Density-matrix conditions for a sawtooth ring of 4 triangles in the Hubbard model

The eight sites have one orbital each, and the 12 bonds are 1–2–3–4, 1–4, 1–5, 1–6, 2–5, 2–7, 3–7, 3–8, 4–6 and 4–8. The Hamiltonian is H = −t Σ hᵢⱼ + U Σ nᵢ↑nᵢ↓, where hᵢⱼ = Σσ (c†ᵢσ cⱼσ + h.c.) hops along a bond. Here t = 1 and U = 6, so energies are in units of t.

We bound E₀, the lowest energy of this finite lattice model with six electrons and any spin, by minimizing ⟨H⟩ under conditions that every two-electron density matrix obeys. The dual solutions are verified in interval arithmetic.

Bounds are rounded outwards (lower ones down, upper ones up). Gaps, gains and their percentages come from the printed numbers, and those marked ≤ are rounded up.

The one-electron levels are −3.236, −1.414 (twice), 0, 1.236, 1.414 (twice) and 2, so six free electrons close a shell below a gap of 1.414. The best determinant found, which breaks spin symmetry with |n↑ − n↓| up to 0.70, gives E₀ ≤ −6.377 and a Lanczos vector of spin 0 over 3136 determinants gives E₀ ≤ −8.049, a correlation energy of 1.672.

Averaged over spin rotations and the eight permutations of the sites that preserve H, the one- and two-electron density matrices have 174 distinct entries, which fix ⟨H⟩ and are tied by ⟨Σnᵢ⟩ = 6 and ⟨c†c(Σnᵢ − 6)⟩ = 0. Condition D asks for ⟨A†A⟩ ≥ 0 for every combination A of products cc, which gives blocks of 36 singlet and 28 triplet pairs. Alone, it lets all 15 electron pairs take the ground state of two electrons with the one-body terms divided by 5. That energy is at least −1.1371 for a singlet and −0.9301 for a triplet, so E₀ ≥ 15×(−1.1371) = −17.0565. This puts 5.25 electrons in one orbital.

Q does the same for c†c†, and G for c†c less a constant, with 64 charge and 64 spin operators. T1 and T2 ask for ⟨A†A + AA†⟩ ≥ 0 with A made of ccc or of c†cc, in which three-electron terms cancel; T2 has 512 spin-½ and 224 spin-3/2 operators. Symmetry splits the blocks further.

conditions | largest block | seconds | E₀ ≥ | gap/correlation energy
DQ | 13 | 0.07 | −10.025 | 118%
DG | 18 | 0.2 | −8.585 | 32%
DQG | 18 | 0.2 | −8.497 | 27%
DQG + T1 | 43 | 0.5 | −8.316 | 16%
DQG + T2 terms within a bond | 21 | 0.2 | −8.483 | 26%
DQG + T2 terms on any two sites | 48 | 0.3 | −8.380 | 20%
DQG + T1 + T2 | 132 | 3.3 | −8.161 | 6.7%

The optima found violate the missing conditions by these lowest eigenvalues, for A with a unit vector of coefficients over distinct products of spin orbitals.

optimum | Q (singlet, triplet) | G (charge, spin) | T1 (spin ½, 3/2) | T2 (spin ½, 3/2)
D | −1.8, −1.8 | −2.0, −10 | −1.9, −1.9 | −10, −10
DQ | imposed | −0.24, −0.33 | −0.10, −0.058 | −0.37, −0.34
DG | −0.082, ≥ 0 | imposed | −0.088, −0.011 | −0.11, −0.033
DQG | imposed | imposed | −0.041, −0.0061 | −0.051, −0.030
DQG + T1 | imposed | imposed | imposed | −0.023, −0.015

A most violated T2 operator at the DQG optimum has 3%, 55% and 42% of its weight on one, two and three sites. Of the 0.336 that T1 and T2 gain together, T1 alone brings 54% and T2 within bonds 4%. Taking one block out of DQG lowers its unrounded bound by 1.126 for D's singlets, 0.388 for G's spin block, 0.088 for Q's singlets, 0.078 for G's charge block and 0.053 for D's triplets, and by under 0.001 for Q's triplets. Some of the uncertified optimal moments compare with the symmetry-averaged trial state's as follows.

moment | DQ | DQG | all five | trial state
⟨n₁⟩ | 0.769 | 0.746 | 0.746 | 0.747
⟨n₅⟩ | 0.731 | 0.754 | 0.754 | 0.753
⟨n₁↑n₁↓⟩ | 0.017 | 0.040 | 0.051 | 0.055
⟨n₅↑n₅↓⟩ | 0.008 | 0.020 | 0.027 | 0.031
⟨h₁₂⟩ | 0.628 | 0.643 | 0.648 | 0.635
⟨h₁₅⟩ | 1.014 | 0.920 | 0.931 | 0.947
⟨S₁·S₂⟩ | −0.121 | −0.070 | −0.065 | −0.054
⟨S₁·S₅⟩ | −0.344 | −0.199 | −0.197 | −0.202
natural occupation 2 | 1.802 | 1.649 | 1.676 | 1.722
natural occupation 3 | 1.802 | 1.649 | 1.676 | 1.722
natural occupation 4 | 0.116 | 0.307 | 0.284 | 0.235
natural occupation 5 | 0.100 | 0.169 | 0.192 | 0.189

As the electron number N varies, the first three rungs give these lower bounds.

N | best determinant | trial spin | E₀ ≤ | DQ | DG | DQG | last gap/correlation energy
2 | −5.60515 | 0 | −5.99338 | −5.99339 | −5.99339 | −5.99339 | ≤0.01%
3 | −6.394 | 1/2 | −6.970 | −7.354 | −7.095 | −7.089 | 21%
4 | −7.057 | 1 | −7.856 | −8.552 | −8.086 | −8.043 | 23%
5 | −6.774 | 1/2 | −8.060 | −9.449 | −8.596 | −8.505 | 35%
6 | −6.377 | 0 | −8.049 | −10.025 | −8.585 | −8.497 | 27%
7 | −5.261 | 1/2 | −6.724 | −9.378 | −7.589 | −7.528 | 55%
8 | −2.746 | 0 | −4.011 | −6.988 | −5.152 | −4.981 | 77%